A ladder of bounds on the lowest ¹A′, ³A′ and ³A″ levels of Li₂He⁶⁺ (isosceles triangle with apex angle 90°, R = 1 bohr)

Two electrons move in the continuum around fixed nuclei: Li(1) and He are each a distance R from Li(2), at an angle of 90°, where R = 1. In atomic units Ĥ = h₁ + h₂ + 1/r₁₂, with h = −∇²/2 − 3/r_Li(1) − 3/r_Li(2) − 2/r_He. Energies omit the nuclear repulsion, 6/1 + 9/1 + 6/1.414 ≈ 19.243. The point group is Cs, with Li(1) at (0.67, 0, 0), Li(2) at (−0.26, −0.37, 0) and He at (−0.63, 0.56, 0). In each of the sectors ¹A′ (totally symmetric), ³A′ and ³A″ (transforming like z), the levels are E₀ ≤ E₁ ≤ …, with each multiplet counted once. Enclose E₀.

Bounds are rounded outwards (lower ones and ρ down, upper ones up). Percentage gaps come from the printed numbers.

The simplest bound unites the centres. With the hydrogen-like g_A = −∇²/2 − 8/r_A, h = (3/8)g_Li(1) + (3/8)g_Li(2) + (1/4)g_He, so dropping the repulsion and filling each g's shells gives at least −64 for singlets (1s²) and −40 for triplets (1s 2s). The states of h below −2.51 are counted by the eigenvalues above 1 of its Birman–Schwinger kernel. Expanding that in 1518 Sturmians, with a bound on the rest, shows that eigenvalue number 14 is at most 0.962, so there are only 13: 9×a′ + 4×a″. Gaussian orbitals |i⟩ approximate those, and 8×a′ + 3×a″ more allow for correlation. Bounds on their residuals prove h ≥ Σ eᵢ|i⟩⟨i| − 2.51(1 − P), where P projects on all 24. These are the main ones used below, with their radius about the centre of charge, their mean inverse distance from each kind of centre (which shows where they sit) and their e:

orbital | √⟨r²⟩ | ⟨1/r_Li(1)⟩ | ⟨1/r_Li(2)⟩ | ⟨1/r_He⟩ | e
1a′ | 0.663 | 1.71 | 2.37 | 1.02 | −10.059
2a′ | 0.830 | 2.48 | 1.72 | 0.90 | −8.019
3a′ | 0.983 | 0.82 | 1.33 | 2.08 | −6.407
1a″ | 1.10 | 0.97 | 1.08 | 0.84 | −5.023
4a′ | 1.4 | 0.90 | 1.01 | 0.86 | −4.307
2a″ | 1.5 | 0.82 | 0.75 | 0.74 | −3.351
3a″ | 1.6 | 0.66 | 0.75 | 0.69 | −3.109

¹A′ has 17·18/2 (a′⊗a′) + 7·8/2 (a″⊗a″) = 181 configurations. ³A′ has 17·16/2 (a′⊗a′) + 7·6/2 (a″⊗a″) = 157 configurations. ³A″ has 17·7 (a′⊗a″) = 119 configurations. Without repulsion a configuration has its bare energy, the sum of its e. A state with an electron outside P is only known to lie above −10.059 − 2.51 = −12.569, a ceiling on every bound from these orbitals. Bazley's projection restores part of the repulsion: by Cauchy–Schwarz, 1/r₁₂ is at least the operator that is (Q r₁₂ Q)⁻¹ on a set Q of configurations and 0 elsewhere, so that replacement lowers every level.

Alone in Q, a configuration is lifted by 1/⟨r₁₂⟩, which is less than its true ⟨1/r₁₂⟩, while the others stay at their bare energies. The lowest few are:

sector | configuration | bare | ⟨r₁₂⟩ | bare + 1/⟨r₁₂⟩ | ⟨1/r₁₂⟩
¹A′ | (1a′)² | −10.059 − 10.059 = −20.118 | 0.8226 | −18.90 | 1.62
¹A′ | 1a′ 2a′ | −10.059 − 8.019 = −18.078 | 0.7335 | −16.71 | 1.87
¹A′ | 1a′ 3a′ | −10.059 − 6.407 = −16.466 | 1.074 | −15.53 | 1.24
¹A′ | (2a′)² | −8.019 − 8.019 = −16.038 | 0.9698 | −15.01 | 1.52
³A′ | 1a′ 2a′ | −10.059 − 8.019 = −18.078 | 1.159 | −17.22 | 0.971
³A′ | 1a′ 3a′ | −10.059 − 6.407 = −16.466 | 1.241 | −15.66 | 0.919
³A′ | 2a′ 3a′ | −8.019 − 6.407 = −14.426 | 1.336 | −13.68 | 0.856
³A′ | 1a′ 4a′ | −10.059 − 4.307 = −14.366 | 1.416 | −13.66 | 0.830
³A″ | 1a′ 1a″ | −10.059 − 5.023 = −15.082 | 1.253 | −14.28 | 0.928
³A″ | 1a′ 2a″ | −10.059 − 3.351 = −13.410 | 1.573 | −12.77 | 0.745
³A″ | 1a′ 3a″ | −10.059 − 3.109 = −13.168 | 1.674 | −12.57 | 0.699
³A″ | 2a′ 1a″ | −8.019 − 5.023 = −13.042 | 1.286 | −12.26 | 0.906

With Q made of all configurations of the lowest orbitals (14 s in all), each sector's first two levels are bounded as follows:

orbitals | size of Q in ¹A′ | E₀ ≥ | E₁ ≥ | size of Q in ³A′ | E₀ ≥ | E₁ ≥ | size of Q in ³A″ | E₀ ≥ | E₁ ≥
1 | 1 | −18.903 | −18.078 | 0 | −18.078 | −16.466 | 0 | −15.082 | −13.410
2 | 3 | −18.848 | −16.694 | 1 | −17.216 | −16.466 | 0 | −15.082 | −13.410
3 | 6 | −18.825 | −16.683 | 3 | −17.213 | −15.657 | 0 | −15.082 | −13.410
4 | 7 | −18.820 | −16.683 | 3 | −17.213 | −15.657 | 3 | −14.283 | −13.410
6 | 16 | −18.795 | −16.662 | 10 | −17.198 | −15.640 | 5 | −14.275 | −13.410
9 | 31 | −18.785 | −16.628 | 22 | −17.181 | −15.636 | 14 | −14.264 | −13.168
13 | 55 | −18.777 | −16.620 | 42 | −17.179 | −15.620 | 36 | −14.240 | −12.771
18 | 115 | −18.737 | −16.573 | 97 | −17.154 | −15.604 | 56 | −14.234 | −12.771
24 | 181 | −18.699 | −16.490 | 157 | −17.138 | −15.580 | 119 | −14.200 | −12.734

For a normalized ψ of K symmetrized correlated Gaussians, λ = ⟨Ĥ⟩ is an upper bound and r = (Ĥ − λ)ψ is the residual. If λ < ρ ≤ E₁, then (Ĥ − E₀)(Ĥ − ρ) ≥ 0, which gives Temple's E₀ ≥ λ − ‖r‖²/(ρ − λ). Even with half its kinetic energy, h is certified to stay above −15. So with T the electrons' kinetic energy and any s > 0, Ĥ + c ≥ (T + s)/2 for c = 30 + s/2. Dividing the product by Ĥ + c discounts the residual's short wavelengths, and gives the weighted bound E₀ ≥ λ − μ(ρ + c)/(ρ − λ) for a certified μ ≥ 2⟨r|(T + s)⁻¹|r⟩. Both norms are rounded up far enough to cover the rounding of λ.

¹A′ has ρ = −16.49, s = 5 and c = 32.5:

K | λ | ‖r‖² | μ | Temple's bound | weighted bound | seconds
4 | −18.317 | 38.1 | 0.521 | −39.2 | −22.883 | 0.2
8 | −18.517 | 26.6 | 0.196 | −31.7 | −20.066 | 0.5
16 | −18.587 | 21.2 | 0.0766 | −28.7 | −19.172 | 1.0
32 | −18.615 | 11.0 | 0.0157 | −23.80 | −18.734 | 2.0
64 | −18.6207 | 5.12 | 0.00237 | −21.03 | −18.6386 | 4.9
128 | −18.62158 | 2.05 | 0.000300 | −19.584 | −18.62384 | 13
256 | −18.621680 | 0.748 | 3.21×10⁻⁵ | −18.973 | −18.621922 | 44

In the last row ρ − λ = 2.131680, so the weighted bound subtracts 3.21×10⁻⁵·16.01/2.131680 ≤ 0.000242.

³A′ has ρ = −15.58, s = 5 and c = 32.5:

K | λ | ‖r‖² | μ | Temple's bound | weighted bound | seconds
4 | −16.865 | 42.4 | 0.417 | −49.9 | −22.356 | 0.2
8 | −17.026 | 31.2 | 0.162 | −38.7 | −18.922 | 0.5
16 | −17.093 | 19.6 | 0.0477 | −30.1 | −17.627 | 1.1
32 | −17.111 | 10.2 | 0.0114 | −23.78 | −17.237 | 2.1
64 | −17.1162 | 4.40 | 0.00151 | −19.99 | −17.1329 | 5.3
128 | −17.11680 | 2.06 | 0.000189 | −18.46 | −17.11889 | 14
256 | −17.116871 | 0.720 | 2.83×10⁻⁵ | −17.586 | −17.117183 | 47

In the last row ρ − λ = 1.536871, so the weighted bound subtracts 2.83×10⁻⁵·16.92/1.536871 ≤ 0.000312.

³A″ has ρ = −12.734, s = 5 and c = 32.5:

K | λ | ‖r‖² | μ | Temple's bound | weighted bound | seconds
4 | −13.997 | 20.8 | 0.303 | −30.5 | −18.739 | 0.3
8 | −14.120 | 14.2 | 0.0986 | −24.4 | −15.527 | 0.7
16 | −14.163 | 9.22 | 0.0356 | −20.62 | −14.656 | 1.5
32 | −14.177 | 5.64 | 0.00825 | −18.09 | −14.291 | 3.1
64 | −14.1805 | 2.60 | 0.00199 | −15.98 | −14.2077 | 7.2
128 | −14.18125 | 1.12 | 0.000429 | −14.956 | −14.18711 | 21
256 | −14.18139 | 0.489 | 0.000101 | −14.520 | −14.18277 | 72

In the last row ρ − λ = 1.44739, so the weighted bound subtracts 0.000101·19.766/1.44739 ≤ 0.00138.

Here are the lower bounds together. In brackets is each one's gap to the best upper bound, relative to the ionization energy (the ion's ground energy, from a separate trial function, less this level's upper bound: −10.056 + 18.621 = 8.565 for ¹A′, −10.056 + 17.116 = 7.060 for ³A′, −10.056 + 14.181 = 4.125 for ³A″).

method | ¹A′ | ³A′ | ³A″
united centres | −64 (530%) | −40 (324%) | −40 (626%)
bare | −20.118 (17%) | −18.078 (14%) | −15.082 (22%)
Bazley, one configuration | −18.903 (3.3%) | −17.216 (1.4%) | −14.285 (2.5%)
Bazley, 24 orbitals | −18.699 (0.90%) | −17.138 (0.30%) | −14.200 (0.45%)
Temple | −18.973 (4.1%) | −17.586 (6.6%) | −14.520 (8.2%)
weighted | −18.621922 (0.0028%) | −17.117183 (0.0044%) | −14.18277 (0.033%)
E₀ ∈ | [−18.621922, −18.621680] | [−17.117183, −17.116871] | [−14.18277, −14.18139]

³A′ − ¹A′ is in [1.504497, 1.505051], and the first row whose bound on ³A′ proves that order is "bare". ³A″ − ¹A′ is in [4.438910, 4.440532], and the first row whose bound on ³A″ proves that order is "bare". Adding at least 19.242 for the centres puts ¹A′ above 0.620, at least 9.620 above separated ground-state Li²⁺ + Li²⁺ + He²⁺ (−9/2 − 9/2 = −9). Adding at least 19.242 for the centres puts ³A′ above 2.124, at least 11.124 above separated ground-state Li²⁺ + Li²⁺ + He²⁺. The lowest triplet is ³A′, as the same methods give ³A″ ≥ −14.18277. The last trial functions have these means, which are not bounds (Σ runs over the electrons, and equivalent centres are averaged):

state | kinetic energy | r₁₂ | 1/r₁₂ | Σ1/r_Li(1) | Σ1/r_Li(2) | Σ1/r_He
¹A′ | 7.824 | 0.930 | 1.377 | 3.540 | 4.371 | 2.045
³A′ | 10.275 | 1.20 | 0.937 | 4.143 | 4.008 | 1.937
³A″ | 6.556 | 1.34 | 0.865 | 2.644 | 3.329 | 1.841